Two qubits with antisymmetric exchange, and one mode with longitudinal coupling

With Pauli matrices X, Y, Z and an untruncated oscillator a, in units of a's quantum,
H = 1.5(Z₁ + Z₂) + X₁Z₂ − Z₁X₂ + a†a + 0.5(Z₁ − Z₂)(a + a†).
Bound the ground energy E from below, by sums of squares and by constraints on the ground state's moments.

Bounds are rounded outwards (lower ones down, upper ones up). Gaps and percentages come from the printed numbers, unless stated otherwise.

H is real. A Ritz state with up to 8 quanta gives E ≤ −3.64447658, which is S ≈ 0.0389 below the uncoupled level at −3.6056. Dropping the square A†A with A = 0.5(Z₁ − Z₂) + a leaves −0.5 + 1.5(Z₁ + Z₂) + X₁Z₂ − Z₁X₂ + 0.5Z₁Z₂, so E ≥ −3.7986, a gap of 4.0 S.

Any other squares A†A may be dropped too, if what remains acts on the qubits alone. Letting A combine a, a† and qubit operators of the same symmetry gives −3.6457, closing 99% of that gap. Further terms in A, the best pair first, with the runners-up in brackets:
Z₁Z₂a and Z₁Z₂a†: −3.64458, 99.9% closed (in their place, the pair with X₁X₂a would reach about −3.64490 and that with Y₁Y₂a −3.64491).

Pruned and rounded, such a certificate is H = R + Σ Qᵢⱼvᵢ†vⱼ, with Q positive semidefinite and given by its lower triangle:
v = (Z₁, Z₂, X₁Z₂, iY₁Z₂, Z₁X₂, iZ₁Y₂, a, a†),
Q = [0.397; −0.303, 0.397; −0.202, 0.074, 0.283; 0.364, −0.208, −0.355, 0.495; −0.074, 0.202, 0.102, −0.137, 0.283; 0.208, −0.364, −0.137, 0.23, −0.355, 0.495; 0.426, −0.426, 0.079, 0.109, 0.079, 0.109, 0.965; 0.074, −0.074, −0.079, 0.109, −0.079, 0.109, 0, 0.035].
Expanding reproduces H's terms with oscillators, here up to adjoints:
Z₁a: 0.426 + 0.074 = 0.5
Z₂a: −0.426 − 0.074 = −0.5
a†a: 0.965 + 0.035 = 1
X₁Z₂a: 0.079 − 0.079 = 0
iY₁Z₂a: −0.109 + 0.109 = 0
Z₁X₂a: 0.079 − 0.079 = 0
iZ₁Y₂a: −0.109 + 0.109 = 0
What remains is R = −2.385 − 0.148(X₁ − X₂) + 0.79(Z₁ + Z₂) − 0.46X₁X₂ + 0.272(X₁Z₂ − Z₁X₂) − 0.204Y₁Y₂ + 0.606Z₁Z₂, whose lowest eigenvalue gives E ≥ −3.657. This short version closes 92% of the first gap.

Allowing every A that is linear in the oscillator is the same as minimizing ⟨H⟩ over moments of degree 2 with all ⟨A†A⟩ ≥ 0, and gives −3.6444817. An eigenstate also has ⟨[H, O]⟩ = 0, which that optimum violates. For example, with shares from unrounded bounds:
[H, Z₁Z₂a²] = Z₁a − Z₂a − 2i(Y₁a² − Y₂a²) − 2Z₁Z₂a² has the mean 5.8e-4. Imposed alone, it closes under 1% of what is left.
[H, Z₂a²] = a − Z₁Z₂a − 2Z₂a² + 2iZ₁Y₂a² has the mean −2.9e-4. Imposed alone, it closes under 1% of what is left.
[H, Z₁a²] = −a + Z₁Z₂a − 2Z₁a² − 2iY₁Z₂a² has the mean −2.9e-4. Imposed alone, it closes under 1% of what is left.
A ground state has ⟨O†[H, O]⟩ ≥ 0 as well, since O cannot lower its energy. One case limits the fourth moment:
O = a²: ⟨Z₁a†²a − Z₂a†²a + 2a†²a²⟩ ≤ 0.

In the table O runs over the products whose commutator fits the degree, and ⟨Oᵢ†[H, Oⱼ]⟩ is a positive matrix.
constraints | moments | lower bound | gap/S | time
degree 2: squares | 51 | −3.6444817 | 1.3e-4 | 20 ms
and [H, O] | 51 | −3.6444784 | 4.7e-5 | 20 ms
and O†[H, O] | 51 | −3.64447738 | 2.1e-5 | 50 ms
degree 4: squares alone | 125 | −3.6444817 | 1.3e-4 | 30 ms
and O†[H, O] for O = a² | 125 | −3.64447701 | 1.1e-5 | 30 ms
and [H, O] | 125 | −3.64447678 | 5.1e-6 | 40 ms
and O†[H, O] | 125 | −3.64447660* | 5.1e-7 | 0.1 s
*Proved, but the solver was too inaccurate to tell whether these constraints give more.
Squares of degree 4 alone gain nothing, as their quartic terms cannot cancel. The solver's residuals are bounded with the ground state's ‖aᵏψ‖ ≤ 1, which follows from taking those powers for O. Maximizing ⟨H⟩ under the last row's constraints gives E ≤ −3.6444765 with no trial state.

With ⟨H⟩ held below the Ritz bound, the sixth row encloses these moments of the equal mixture of ground states:
moment | first row's optimum (uncertified) | proved
⟨Z₁⟩ | −0.805 | [−0.8050, −0.8049]
⟨Z₂⟩ | −0.805 | [−0.8050, −0.8049]
⟨X₁Z₂⟩ | −0.575 | [−0.5755, −0.5754]
⟨Z₁X₂⟩ | 0.575 | [0.5754, 0.5755]
⟨Z₁a⟩ | −0.046 | [−0.0459, −0.0458]
⟨Z₂a⟩ | 0.046 | [0.0458, 0.0459]
⟨a²⟩ | 0.046 | [0.0458, 0.0459]
⟨a†a⟩ | 0.013 | [0.0130, 0.0131]